Checking a proposed bound for the transverse-field Ising model on a triangle with a tail

Each site has a spin ½ with Pauli matrices X, Y, Z, and a string is a product of these. A bound on the lowest eigenvalue E₀ is claimed by adding the numbered lines. Is the proof sound, and is the claim true?
  (a) H = 2Z₁Z₂ + Z₁Z₃ + Z₂Z₃ + 4Z₃Z₄ − 4X₁ − 4X₂ − 2X₃ − 4X₄
    (1) 2Z₁Z₂ + Z₁Z₃ + Z₂Z₃ ≥ −2, as the strings commute, and their product keeps the three terms from all being negative
    (2) −4X₁ ≥ −4
    (3) −4X₂ ≥ −4
    (4) −2X₃ ≥ −2
    (5) −4X₄ + 4Z₃Z₄ ≥ −4√2, as these anticommute
    Claim: E₀ ≥ −12 − 4√2
  (b) H = −4Z₁Z₂ − 4Z₁Z₃ − 4Z₂Z₃ − 4Z₃Z₄ − 5X₁ − 5X₂ − 5X₃ − 5X₄
    (1) −5X₁ − 4Z₁Z₂ ≥ −5, as when one string is ±1 the rest have mean 0
    (2) −5X₂ − 4Z₂Z₃ ≥ −5, as when one string is ±1 the rest have mean 0
    (3) −5X₃ − 4Z₁Z₃ ≥ −5, as when one string is ±1 the rest have mean 0
    (4) −5X₄ − 4Z₃Z₄ ≥ −5, as when one string is ±1 the rest have mean 0
    Claim: E₀ ≥ −20
  (c) H = 4Z₁Z₂ + 3Z₁Z₃ + 2Z₂Z₃ + 3Z₃Z₄ − 2X₁ − X₂ − X₃ − X₄
    (1) 4Z₁Z₂ + 3Z₁Z₃ + 2Z₂Z₃ ≥ −5, as one term is frustrated
    (2) −2X₁ ≥ −2
    (3) −X₂ ≥ −1
    (4) −X₃ ≥ −1
    (5) −X₄ + 3Z₃Z₄ ≥ −√10, as these anticommute
    Claim: E₀ ≥ −9 − √10

Proved bounds are rounded outwards (lower ones down, upper ones up). Percentages come from the rounded numbers as printed.

(a) Line by line:
(1) (Z₁Z₂)(Z₁Z₃) = Z₂Z₃, so when the first two terms are negative the third is positive. The cheapest term to give up leaves −2.
(2) (−4X₁)² = 16, so the minimum is −4.
(3) (−4X₂)² = 16, so the minimum is −4.
(4) (−2X₃)² = 4, so the minimum is −2.
(5) (−4X₄ + 4Z₃Z₄)² = 32, so the minimum is −4√2.
The left sides add up to H. So the proof is sound, and E₀ ≥ −12 − 4√2 ≥ −17.6569.

For an upper bound, take these blocks side by side (unnormalized, with Z = 1 on ↑):
  3|↑↑⟩ + 4|↑↓⟩ + 4|↓↑⟩ + 3|↓↓⟩ on sites 1 and 2, with ⟨X₁⟩ = ⟨X₂⟩ = 24/25, ⟨Z₁⟩ = ⟨Z₂⟩ = 0, ⟨Z₁Z₂⟩ = −7/25
  |↑↑⟩ + 2|↑↓⟩ + 2|↓↑⟩ + |↓↓⟩ on sites 3 and 4, with ⟨X₃⟩ = ⟨X₄⟩ = 4/5, ⟨Z₃⟩ = 0, ⟨Z₃Z₄⟩ = −3/5
A term's mean is the product of its parts' means in the blocks. This gives ⟨H⟩ = 2·(−7/25) + 4·(−3/5) − 4·(24/25) − 4·(24/25) − 2·(4/5) − 4·(4/5) = −15.44.

Hence −17.6569 ≤ E₀ ≤ −15.44, a gap of 14% of the trial energy's depth below the spectrum's mean (at 0). Numerically (uncertified) E₀ ≈ −15.5712, so the lower bound has 94% of the slack.

(b) Line by line:
(1) (−5X₁ − 4Z₁Z₂)² = 41, so the minimum is −√41, not −5. It is reached where no one string is ±1.
(2) (−5X₂ − 4Z₂Z₃)² = 41, so the minimum is −√41, not −5. It is reached where no one string is ±1.
(3) (−5X₃ − 4Z₁Z₃)² = 41, so the minimum is −√41, not −5. It is reached where no one string is ±1.
(4) (−5X₄ − 4Z₃Z₄)² = 41, so the minimum is −√41, not −5. It is reached where no one string is ±1.
The left sides add up to H. With lines (1), (2), (3) and (4) corrected, the argument proves only E₀ ≥ −√41 − √41 − √41 − √41 = −4√41 ≥ −25.6125, against the claimed −20.

For an upper bound, start from the state with X₁ = X₂ = X₃ = X₄ = 1. With c = cos θ and s = sin θ, U = exp(iθG/2) has U†PU = cP + i·sPG if P anticommutes with G. Apply U in turn for
  G = Y₂Z₃, c₁ = 12/13, s₁ = 5/13
  G = Y₁Z₃, c₂ = 15/17, s₂ = 8/17
  G = Z₁Y₂, c₃ = 12/13, s₃ = 5/13
  G = Z₃Y₄, c₄ = 12/13, s₄ = 5/13
Only products of the fixed strings have nonzero means in the starting state, so ⟨Z₁Z₂⟩ = s₁s₂c₃ + c₁s₃ = 1500/2873, ⟨Z₁Z₃⟩ = s₂ = 8/17, ⟨Z₂Z₃⟩ = s₁c₃ + c₁s₂s₃ = 1500/2873, ⟨Z₃Z₄⟩ = s₄ = 5/13, ⟨X₁⟩ = c₂c₃ = 180/221, ⟨X₂⟩ = c₁c₃ − s₁s₂s₃ = 2248/2873, ⟨X₃⟩ = c₁c₂c₄ = 2160/2873, ⟨X₄⟩ = c₄ = 12/13. This gives ⟨H⟩ = −4·(1500/2873) − 4·(8/17) − 4·(1500/2873) − 4·(5/13) − 5·(180/221) − 5·(2248/2873) − 5·(2160/2873) − 5·(12/13) ≤ −23.9568. That is below the claimed bound, so the claim is false.

Hence −25.6125 ≤ E₀ ≤ −23.9568, a gap of 6.9% of the trial energy's depth below the spectrum's mean (at 0). Numerically E₀ ≈ −24.1104, so the lower bound has 91% of the slack.

(c) Line by line:
(1) (Z₁Z₂)(Z₁Z₃) = Z₂Z₃, so when the first two terms are negative the third is positive. The cheapest term to give up leaves −5.
(2) (−2X₁)² = 4, so the minimum is −2.
(3) (−X₂)² = 1, so the minimum is −1.
(4) (−X₃)² = 1, so the minimum is −1.
(5) (−X₄ + 3Z₃Z₄)² = 10, so the minimum is −√10.
The left sides add up to H. So the proof is sound, and E₀ ≥ −9 − √10 ≥ −12.1623.

For an upper bound, take these blocks side by side:
  |↑↑⟩ + 2|↑↓⟩ + 6|↓↑⟩ + 2|↓↓⟩ on sites 1 and 2, with ⟨X₁⟩ = 4/9, ⟨Z₁⟩ = ⟨Z₁Z₂⟩ = −7/9, ⟨X₂⟩ = 28/45, ⟨Z₂⟩ = 29/45
  |↑↑⟩ + 6|↑↓⟩ + |↓↑⟩ + |↓↓⟩ on sites 3 and 4, with ⟨X₃⟩ = ⟨X₄⟩ = 14/39, ⟨Z₃⟩ = 35/39, ⟨Z₃Z₄⟩ = −35/39
This gives ⟨H⟩ = 4·(−7/9) + 3·(−7/9)·(35/39) + 2·(29/45)·(35/39) + 3·(−35/39) − 2·(4/9) − 28/45 − 14/39 − 14/39 ≤ −8.9698.

Hence −12.1623 ≤ E₀ ≤ −8.9698, a gap of 36% of the trial energy's depth below the spectrum's mean (at 0). Numerically E₀ ≈ −9.1557, so the lower bound has 94% of the slack.